Necessary and sufficient conditions for the finite-range well 1 − 2r² + 2r⁴ to bind

In the continuum in three dimensions, H = −∇² − g v(r) (ħ = 1, mass ½), with v(r) = 1 − 2r² + 2r⁴ for r < 1 and v = 0 beyond. For angular momenta ℓ = 0, 1, 4, 5, 6, 7 and 10, bound the coupling at which the first bound state appears.

Bounds and their coefficients are rounded outwards (lower bounds down, sufficient couplings up). The table of lower bounds and the errors come from the printed numbers.

With t = ln r and λ = ℓ + ½, a sector binds exactly when some w(t), which stands for √r times the radial function, has ∫(w′² + λ²w²) dt < g∫q w² dt, where q = r²v. Hölder's inequality and the sharp Sobolev inequality on the line then require g^p I(p) ≥ C(2λ)^(2p−1), with I(p) = ∫q^p dt and C = p^p Γ(p)²/((p − 1)^(p−1) Γ(2p)) (Glaser–Martin–Grosse–Thirring). p = 1 is Bargmann's condition.

I(1) = ∫₀¹ [r − 2r³ + 2r⁵] dr = 1/2 − 1/2 + 1/3 = 1/3 ≈ 0.333333, so g ≥ 6λ
I(5/4) ≈ 0.238851, so g ≥ 8.1070λ^(6/5)
I(3/2) ≈ 0.1807377, so g ≥ 7.9888λ^(4/3)
I(2) = ∫₀¹ [r³ − 4r⁵ + 8r⁷ − 8r⁹ + 4r¹¹] dr = 1/4 − 2/3 + 1 − 4/5 + 1/3 = 7/60 ≈ 0.116667, so g ≥ 6.7612λ^(3/2)
I(3) = ∫₀¹ [r⁵ − 6r⁷ + 18r⁹ − 32r¹¹ + 36r¹³ − 24r¹⁵ + 8r¹⁷] dr = 1/6 − 3/4 + 9/5 − 8/3 + 18/7 − 3/2 + 4/9 = 83/1260 ≈ 0.0658730, so g ≥ 4.7812λ^(5/3)
I(4) = ∫₀¹ [r⁷ − 8r⁹ + 32r¹¹ − 80r¹³ + 136r¹⁵ − 160r¹⁷ + 128r¹⁹ − 64r²¹ + 16r²³] dr = 1/8 − 4/5 + 8/3 − 40/7 + 17/2 − 80/9 + 32/5 − 32/11 + 2/3 = 1277/27720 ≈ 0.0460678, so g ≥ 3.7037λ^(7/4)
I(6) = ∫₀¹ [r¹¹ − 12r¹³ + 72r¹⁵ − 280r¹⁷ + 780r¹⁹ − 1632r²¹ + 2624r²³ − 3264r²⁵ + 3120r²⁷ − 2240r²⁹ + 1152r³¹ − 384r³³ + 64r³⁵] dr = 1/12 − 6/7 + 9/2 − 140/9 + 39 − 816/11 + 328/3 − 1632/13 + 780/7 − 224/3 + 36 − 192/17 + 16/9 = 17921/612612 ≈ 0.0292534, so g ≥ 2.6878λ^(11/6)
p → ∞ is Hardy's bound. q peaks at r = 1, and q ≤ 1 gives g ≥ λ².

The resulting lower bounds on g are:
ℓ | p = 1 | 5/4 | 3/2 | 2 | 3 | 4 | 6 | ∞
0 | 3.00 | 3.52 | 3.17 | 2.39 | 1.50 | 1.10 | 0.754 | 0.250
1 | 9.00 | 13.1 | 13.7 | 12.4 | 9.39 | 7.53 | 5.65 | 2.25
4 | 27.0 | 49.2 | 59.3 | 64.5 | 58.6 | 51.4 | 42.3 | 20.2
5 | 33.0 | 62.7 | 77.5 | 87.2 | 81.9 | 73.1 | 61.1 | 30.2
6 | 39.0 | 76.6 | 96.9 | 112 | 108 | 98.0 | 83.1 | 42.2
7 | 45.0 | 90.9 | 117 | 138 | 137 | 125 | 108 | 56.2
10 | 63.0 | 136 | 183 | 230 | 240 | 226 | 200 | 110

Martin's s-wave condition is g² ∫v dr ∫r²v dr ≥ 1. Here ∫v dr = 1 − 2/3 + 2/5 = 11/15 ≈ 0.733333 and ∫r²v dr = 1/3 − 2/5 + 2/7 = 23/105 ≈ 0.219048, so g ≥ 2.49.

Any trial w gives a sufficient coupling, the left side's integral over the right's. Calogero's has a kink at r = R, and the Sobolev optimizers are smooth.
ℓ = 0: √min(r/R, R/r) with R = 0.78 gives 1/0.23937, or 4.18. √sech(ln(r/0.65)) gives (3π/8)/0.299463, or 3.94.
ℓ = 1: min(r/R, R/r)^(3/2) with R = 0.86 gives 3/0.16131, or 18.6. √sech(3 ln(r/0.78)) gives (9π/8)/0.221003, or 16.00.
ℓ = 4: min(r/R, R/r)^(9/2) with R = 0.92 gives 9/0.092811, or 97.0. sech(9 ln(r/0.86)/2) gives 12/0.153542, or 78.2.
ℓ = 5: min(r/R, R/r)^(11/2) with R = 0.93 gives 11/0.082622, or 134. sech(11 ln(r/0.88)/2) gives (44/3)/0.138858, or 105.7.
ℓ = 6: min(r/R, R/r)^(13/2) with R = 0.93 gives 13/0.074898, or 174. sech(13 ln(r/0.89)/2) gives (52/3)/0.127323, or 136.2.
ℓ = 7: min(r/R, R/r)^(15/2) with R = 0.94 gives 15/0.068435, or 220. sech(15 ln(r/0.9)/2) gives 20/0.117889, or 169.7.
ℓ = 10: min(r/R, R/r)^(21/2) with R = 0.95 gives 21/0.054951, or 383. sech(21 ln(r/0.92)/2) gives 28/0.0972876, or 287.9.

A validated node count gives the true thresholds, and relative errors are measured from the middle of its interval. The table has them for the better upper bound and for the best finite p above. Its last columns share out the latter's loss, unless that is negligible, between the two inequalities, in the true state (uncertified).
ℓ | between | upper bound's error | p | its error | Hölder's share | Sobolev's
0 | 3.814 and 3.815 | 3.3% | 5/4 | 7.7% | 91% | 9%
1 | 15.648 and 15.649 | 2.2% | 3/2 | 12% | 87% | 13%
4 | 76.14 and 76.15 | 2.7% | 2 | 15% | 87% | 13%
5 | 103.02 and 103.03 | 2.6% | 2 | 15% | 87% | 13%
6 | 132.88 and 132.89 | 2.5% | 2 | 16% | 88% | 12%
7 | 165.59 and 165.60 | 2.5% | 2 | 17% | 88% | 12%
10 | 280.12 and 280.13 | 2.8% | 3 | 14% | 86% | 14%